Two-mode Rabi model with a Kerr term: can a converged truncation be trusted?

A doublet (σz = ±1, σ₊ = σ₋† = |↑⟩⟨↓|) couples to untruncated oscillators a and b. In units of a's quantum,
H = a†a + b†b + 6σz + 0.0005a†²a² + 0.9(ab + a†b†)(σ₊ + σ₋).
Among the states that H connects to |0,2,↓⟩ (no quanta in a, two in b), the lowest level seems to settle when a few are kept. Is that plateau the sector's ground energy?

Bounds are rounded outwards (lower ones down, upper ones up). Gaps and percentages come from the printed numbers, and the percentage for the plateau is rounded up.

abσ₊ annihilates |0,2,↓⟩, and a†b†σ₊ and a†b†σ₋ alternately generate |0,2,↓⟩, |1,3,↑⟩, |2,4,↓⟩, |3,5,↑⟩, |4,6,↓⟩, …. In this chain d(n) = ⟨n|H|n⟩ and β(n) = ⟨n−1|H|n⟩², counting sites from 0.
|2j,2j+2,↓⟩: d(2j) = 2j + (2j+2) − 6 + 0.0005(2j)(2j−1) = 0.002j² + 3.999j − 4, β(2j) = 0.81(2j+2)(2j).
|2j+1,2j+3,↑⟩: d(2j+1) = (2j+1) + (2j+3) + 6 + 0.0005(2j+1)(2j) = 0.002j² + 4.001j + 10, β(2j+1) = 0.81(2j+3)(2j+1).
Thus d = −4, 10, 0.001, 14.003, 4.006, 18.01, 8.015, 22.021, … and β = 0, 2.43, 6.48, 12.15, 19.44, 28.35, 38.88, 51.03, ….

Cut after sites 1, 2, 3, 4, 6 and 8, the chain gives the upper bounds −4.171471, −4.192144, −4.196587, −4.197421, −4.197650 and −4.197662.

Further along, a flat wave of alternating sign has about this energy:
n | (d(n) + d(n+1))/2 | β(n+1) | β(n+2) | mean d minus both √β
2 | 7.002 | 12.15 | 19.44 | −0.893
4 | 11.008 | 28.35 | 38.88 | −0.552
10 | 23.05 | 115.83 | 136.08 | 0.622
20 | 43.2 | 391.23 | 427.68 | 2.74
40 | 83.8 | 1428.03 | 1496.88 | 7.32
100 | 208 | 8426.43 | 8592.48 | 23.5
200 | 423 | 33050.43 | 33378.48 | 58.5
400 | 883 | 130898.43 | 131550.48 | 159

For any weight q > 0, a link can lower the energy by at most qψ(n)² + (β/q)ψ(n−1)², by a completed square. So H ≥ diag R, with R(n) = d(n) − q(n) − β(n+1)/q(n+1) and q(0) = 0. The weights q(2j) = 0.75(2j+2) and q(2j+1) = 2j+3 give, for n ≥ 1,
R(2j) = 0.002j² + 3.999j − 4 − 0.75(2j+2) − 0.81(2j+1) = 0.002j² + 0.879j − 6.31,
R(2j+1) = 0.002j² + 4.001j + 10 − (2j+3) − 1.08(2j+2) = 0.002j² − 0.159j + 4.84.
So the lowest energy is E ≥ R(2) = −5.429.

Now keep up to 9 sites exact. For the tail, q(2j) = 0.9(2j+2) and q(2j+1) = 1.2(2j+3) give, for n ≥ 1,
R(2j) = 0.002j² + 3.999j − 4 − 0.9(2j+2) − 0.675(2j+1) = 0.002j² + 0.849j − 6.475,
R(2j+1) = 0.002j² + 4.001j + 10 − 1.2(2j+3) − 0.9(2j+2) = 0.002j² − 0.199j + 4.6.
Beyond site 8, R(n) ≥ R(10) = −2.18 ≥ x = −4.19768, so there the pivots of H − x, eliminated inwards by p(n) = d(n) − x − β(n+1)/p(n+1), are at least q(n). From q(9) = 13.2, rounding down:
p(8): 16.22568 − 80.19/13.2 → 10.15068
p(7): 26.21868 − 64.8/10.15068 → 19.83487
p(6): 12.21268 − 51.03/19.83487 → 9.63993
p(5): 22.20768 − 38.88/9.63993 → 18.17445
p(4): 8.20368 − 28.35/18.17445 → 6.64379
p(3): 18.20068 − 19.44/6.64379 → 15.27463
p(2): 4.19868 − 12.15/15.27463 → 3.40324
p(1): 14.19768 − 6.48/3.40324 → 12.29361
p(0): 0.19768 − 2.43/12.29361 → 0.00001
All are positive, so E ≥ −4.19768. Each row below is a separate certificate, whose pivots keep more digits than the worked ones. With S = d(0) − E ≈ 0.198:
last site kept | lower (pivots) | upper (chain cut there) | gap/S | time
1 | −5.63 (tail) | −4.17 | 7.4 | 4 ms
2 | −4.77 (tail) | −4.19 | 2.9 | 4 ms
3 | −4.77 (tail) | −4.19 | 2.9 | 4 ms
5 | −4.197691 | −4.197609 | 4.1e-4 | 5 ms
6 | −4.197686 | −4.197650 | 1.8e-4 | 4 ms
8 | −4.1976641 | −4.1976620 | 1.1e-5 | 4 ms
(tail): set by the least R further out.

So the plateau is the lowest level, to within 0.002% of S. The last trial state peaks on site 0, |0,2,↓⟩, with ⟨a†a⟩ ≈ 0.0355, ⟨b†b⟩ ≈ 2.04 and ⟨σz⟩ ≈ −0.968 (uncertified). The first bound is short by 622% of S.